56 electrons in a two-dimensional parabolic dot

N = 56 electrons have H = Σ½(pᵢ² + rᵢ²) + ΣV(rᵢⱼ) on ℝ², in oscillator units, with V = 10/r for each of 1540 pair distances r. The ratio of the oscillator length to the effective Bohr radius is thus 10. E is the ground-state energy.

Bounds are rounded outwards (lower ones down, upper ones up), and the constants in the Onsager bound in the safe direction. Gaps come from the printed numbers.

Filling shells gives 2 × 1 + 4 × 2 + 6 × 3 + 8 × 4 + 10 × 5 + 12 × 6 + 14 × 7 = 280 for V = 0, of which 279 is internal. Keeping fractions x of the internal kinetic energy and y of the trap leaves 279√(xy).

Tangent: convexity in r² gives 1/r ≥ 3/(2 × 8.3) − r²/(2 × 8.3³). Over 1540 pairs that uses 56 × 10/8.3³ = 0.979386 of the trap, so E ≥ 1 + 279√0.020614 + 23100/8.3, at least 2824.19.

Pairs: give them 0.7 of the kinetic energy and 0.99 of the trap, as 1.4p²/56 + 0.99r²/112 + 10/r each. Its levels are certified to be at least 1.8394 if even and 1.8398 if odd, and the Young diagram [2²⁸] allows the most even pairs, (1540 − 728)/2 = 406. So E ≥ 1 + 279√(0.3 × 0.01) + 406 × 1.8394 + 1134 × 1.8398 ≥ 2849.41. Giving them everything, as Hall and Post do, yields 2851.64, which is better.

Onsager: centre a countercharge 56 on the centre of mass, ρ = 0, with surface density ∝ √(11.05² − ρ²). In the plane its potential is at least 42π(1 − ρ²/244.205)/11.05, and its self-energy is 940.8π/11.05. Spreading each electron on a sphere of radius 11.05/√168 costs at most √168/11.05. As field energy is positive, ΣV + 0.977941 × ½Σρᵢ² ≥ 10 × (401.2140 − 65.6872) up to rounding, so E ≥ 1 + 279√0.022059 + 3355.2680, at least 3397.70.

From above, take the closed-shell determinant at internal frequency Ω. By relative quanta q, with 1/r in units of √(πΩ/2):
q | pairs | ⟨1/r⟩ | product
0 | 69643/1024 | 1 | 68.011
1 | 72933/256 | 1/2 | 142.447
2 | 54915/512 | 1/2 | 53.628
3 | 81417/256 | 3/8 | 119.263
4 | 101045/1024 | 3/8 | 37.004
5 | 32949/128 | 5/16 | 80.442
6 | 18277/256 | 5/16 | 22.311
7 | 21357/128 | 35/128 | 45.623
8 | 42021/1024 | 35/128 | 11.221
9 | 21105/256 | 63/256 | 20.288
10 | 8547/512 | 63/256 | 4.108
11 | 6237/256 | 231/1024 | 5.496
12 | 3003/1024 | 231/1024 | 0.662
The sum is 610.504, so the energy is 1 + 139.5(Ω + 1/Ω) + 7651.533√Ω, and Ω = 0.11 gives E ≤ 3822.26.

Relative to the shift 3822.26 − 280, the gaps are 28% for the tangent, 27% for pairs and 12% for Onsager, so 3397.70 ≤ E ≤ 3822.26.

For other N:
N | free | tangent point | tangent bound | radius | Onsager | Ω | upper
28 | 100 | 6.6 | 876.07 | 8.75 | 986.61 | 0.13 | 1172.84
55 | 273 | 8.25 | 2739.95 | 10.95 | 3292.25 | 0.11 | 3707.48
57 | 288 | 8.35 | 2909.58 | 11.1 | 3505.97 | 0.11 | 3939.48
112 | 792 | 10.45 | 9031.21 | 13.85 | 11387.53 | 0.1 | 12360.58